Local energies for hard-core bosons on an open ladder of three rungs

The bonds ⟨ij⟩ are 1–2, 1–3, 2–4, 3–4, 3–5, 4–6, 5–6. N bosons, at most one to a site, have H = Σ [V nᵢnⱼ − t(bᵢ†bⱼ + bⱼ†bᵢ)]. Enclose the lowest eigenvalue E₀ for
  (a) N = 4; t = 3; V = −4
  (b) N = 4; t = 1; V = 8
  (c) N = 4; t = 1 on 1–2, 5–6 and 3 elsewhere; V = 2 on 3–4 and 6 elsewhere

Bounds are rounded outwards (lower ones down, upper ones up). Percentages come from the rounded numbers as printed.

(a) No off-diagonal element is positive, so by Perron–Frobenius some ground state is nonnegative and has every symmetry. Up to the site permutations (1 5)(2 6) and (1 2)(3 4)(5 6), the amplitudes (with their weights) are ψ₁ on 111100 (2), ψ₂ on 111010 (4), ψ₃ on 111001 (4), ψ₄ on 110011 (1), ψ₅ on 101110 (2), ψ₆ on 101101 (2). The weight w counts the configurations that share an amplitude. H is symmetric for the squared norm Σ wψ², and ⟨H⟩ = Σ wψ(Hψ)/Σ wψ². On the amplitudes, H acts as
  (Hψ)₁ = −16ψ₁ − 6ψ₃
  (Hψ)₂ = −12ψ₂ − 6ψ₃ − 3ψ₅
  (Hψ)₃ = −3ψ₁ − 6ψ₂ − 8ψ₃ − 3ψ₄ − 3ψ₆
  (Hψ)₄ = −12ψ₃ − 8ψ₄
  (Hψ)₅ = −6ψ₂ − 12ψ₅ − 6ψ₆
  (Hψ)₆ = −6ψ₃ − 6ψ₅ − 12ψ₆
The row sums are −22, −21, −23, −20, −24, −24, so E₀ ≥ −24 (Gershgorin).

For any positive ψ, the lowest level is a weighted average of the entry-by-entry ratios Hψ/ψ, as the overlap of ψ with that nonnegative ground state shows. So the least ratio is a lower bound (Barta), while ⟨H⟩ is an upper bound. ψ = (5, 5, 5, 4, 6, 6) gives Hψ = (−110, −108, −115, −92, −138, −138), with ratios −22, −21.6, −23, −23, −23, −23. The least gives E₀ ≥ −23, and ⟨H⟩ = (−1100 − 2160 − 2300 − 368 − 1656 − 1656)/(50 + 100 + 100 + 16 + 72 + 72) = −924/41 ≤ −22.5365.

ψ = (12, 12, 13, 11, 17, 17) gives Hψ = (−270, −273, −296, −244, −378, −384), with ratios of about −22.5, −22.75, −22.77, −22.18, −22.24, −22.59. The least gives E₀ ≥ −296/13 ≥ −22.7693, and ⟨H⟩ = (−6480 − 13104 − 15392 − 2684 − 12852 − 13056)/(288 + 576 + 676 + 121 + 578 + 578) ≤ −22.5658.

ψ = (34, 34, 37, 31, 46, 47) gives Hψ = (−766, −768, −836, −692, −1038, −1062), with ratios of about −22.53, −22.59, −22.59, −22.32, −22.57, −22.60. The least gives E₀ ≥ −1062/47 ≥ −22.5958, and ⟨H⟩ = (−52088 − 104448 − 123728 − 21452 − 95496 − 99828)/(2312 + 4624 + 5476 + 961 + 4232 + 4418) ≤ −22.5691.

Hence −22.5958 ≤ E₀ ≤ −22.5691, a gap of 0.41% of the trial energy's depth below the best unsymmetrized configuration (at −16). Numerically (uncertified) E₀ ≈ −22.5694, so the lower bound has 99% of the slack.

(b) Now
  (Hψ)₁ = 32ψ₁ − 2ψ₃
  (Hψ)₂ = 24ψ₂ − 2ψ₃ − ψ₅
  (Hψ)₃ = −ψ₁ − 2ψ₂ + 16ψ₃ − ψ₄ − ψ₆
  (Hψ)₄ = −4ψ₃ + 16ψ₄
  (Hψ)₅ = −2ψ₂ + 24ψ₅ − 2ψ₆
  (Hψ)₆ = −2ψ₃ − 2ψ₅ + 24ψ₆
The row sums are 30, 21, 11, 12, 20, 20, so E₀ ≥ 11.

ψ = (1, 1, 4, 6, 1, 1) gives Hψ = (24, 15, 54, 80, 20, 14), with ratios of about 24, 15, 13.5, 13.33, 20, 14. The least gives E₀ ≥ 40/3 ≥ 13.3333, and ⟨H⟩ = (48 + 60 + 864 + 480 + 40 + 28)/(2 + 4 + 64 + 36 + 2 + 2) = 152/11 ≤ 13.8182.

ψ = (1, 2, 9, 15, 1, 2) gives Hψ = (14, 29, 122, 204, 16, 28), with ratios of about 14, 14.5, 13.56, 13.6, 16, 14. The least gives E₀ ≥ 122/9 ≥ 13.5555, and ⟨H⟩ = (28 + 232 + 4392 + 3060 + 32 + 112)/(2 + 16 + 324 + 225 + 2 + 8) = 7856/577 ≤ 13.6153.

ψ = (6, 11, 54, 90, 5, 12) gives Hψ = (84, 151, 734, 1224, 74, 170), with ratios of about 14, 13.73, 13.59, 13.6, 14.8, 14.17. The least gives E₀ ≥ 367/27 ≥ 13.5925, and ⟨H⟩ = (1008 + 6644 + 158544 + 110160 + 740 + 4080)/(72 + 484 + 11664 + 8100 + 50 + 288) ≤ 13.6110.

Hence 13.5925 ≤ E₀ ≤ 13.6110, a gap of 0.77% of the trial energy's depth below the best unsymmetrized configuration (at 16). Numerically E₀ ≈ 13.6100, so the lower bound has 95% of the slack.

(c) Now
  (Hψ)₁ = 20ψ₁ − 6ψ₃
  (Hψ)₂ = 18ψ₂ − 4ψ₃ − 3ψ₅
  (Hψ)₃ = −3ψ₁ − 4ψ₂ + 12ψ₃ − 3ψ₄ − 3ψ₆
  (Hψ)₄ = −12ψ₃ + 12ψ₄
  (Hψ)₅ = −6ψ₂ + 14ψ₅ − 2ψ₆
  (Hψ)₆ = −6ψ₃ − 2ψ₅ + 14ψ₆
The row sums are 14, 11, −1, 0, 6, 6, so E₀ ≥ −1.

ψ = (2, 1, 3, 4, 1, 2) gives Hψ = (22, 3, 8, 12, 4, 8), with ratios of about 11, 3, 2.67, 3, 4, 4. The least gives E₀ ≥ 8/3 ≥ 2.6666, and ⟨H⟩ = (88 + 12 + 96 + 48 + 8 + 32)/(8 + 4 + 36 + 16 + 2 + 8) = 142/37 ≤ 3.8379.

ψ = (3, 3, 8, 11, 3, 5) gives Hψ = (12, 13, 27, 36, 14, 16), with ratios of about 4, 4.33, 3.375, 3.27, 4.67, 3.2. The least gives E₀ ≥ 16/5 = 3.2, and ⟨H⟩ = (72 + 156 + 864 + 396 + 84 + 160)/(18 + 36 + 256 + 121 + 18 + 50) = 1732/499 ≤ 3.4710.

ψ = (13, 12, 35, 49, 11, 22) gives Hψ = (50, 43, 120, 168, 38, 76), with ratios of about 3.85, 3.58, 3.43, 3.43, 3.45, 3.45. The least gives E₀ ≥ 24/7 ≥ 3.4285, and ⟨H⟩ = (1300 + 2064 + 16800 + 8232 + 836 + 3344)/(338 + 576 + 4900 + 2401 + 242 + 968) ≤ 3.4564.

Hence 3.4285 ≤ E₀ ≤ 3.4564, a gap of 0.33% of the trial energy's depth below the best unsymmetrized configuration (at 12). Numerically E₀ ≈ 3.4559, so the lower bound has 98% of the slack.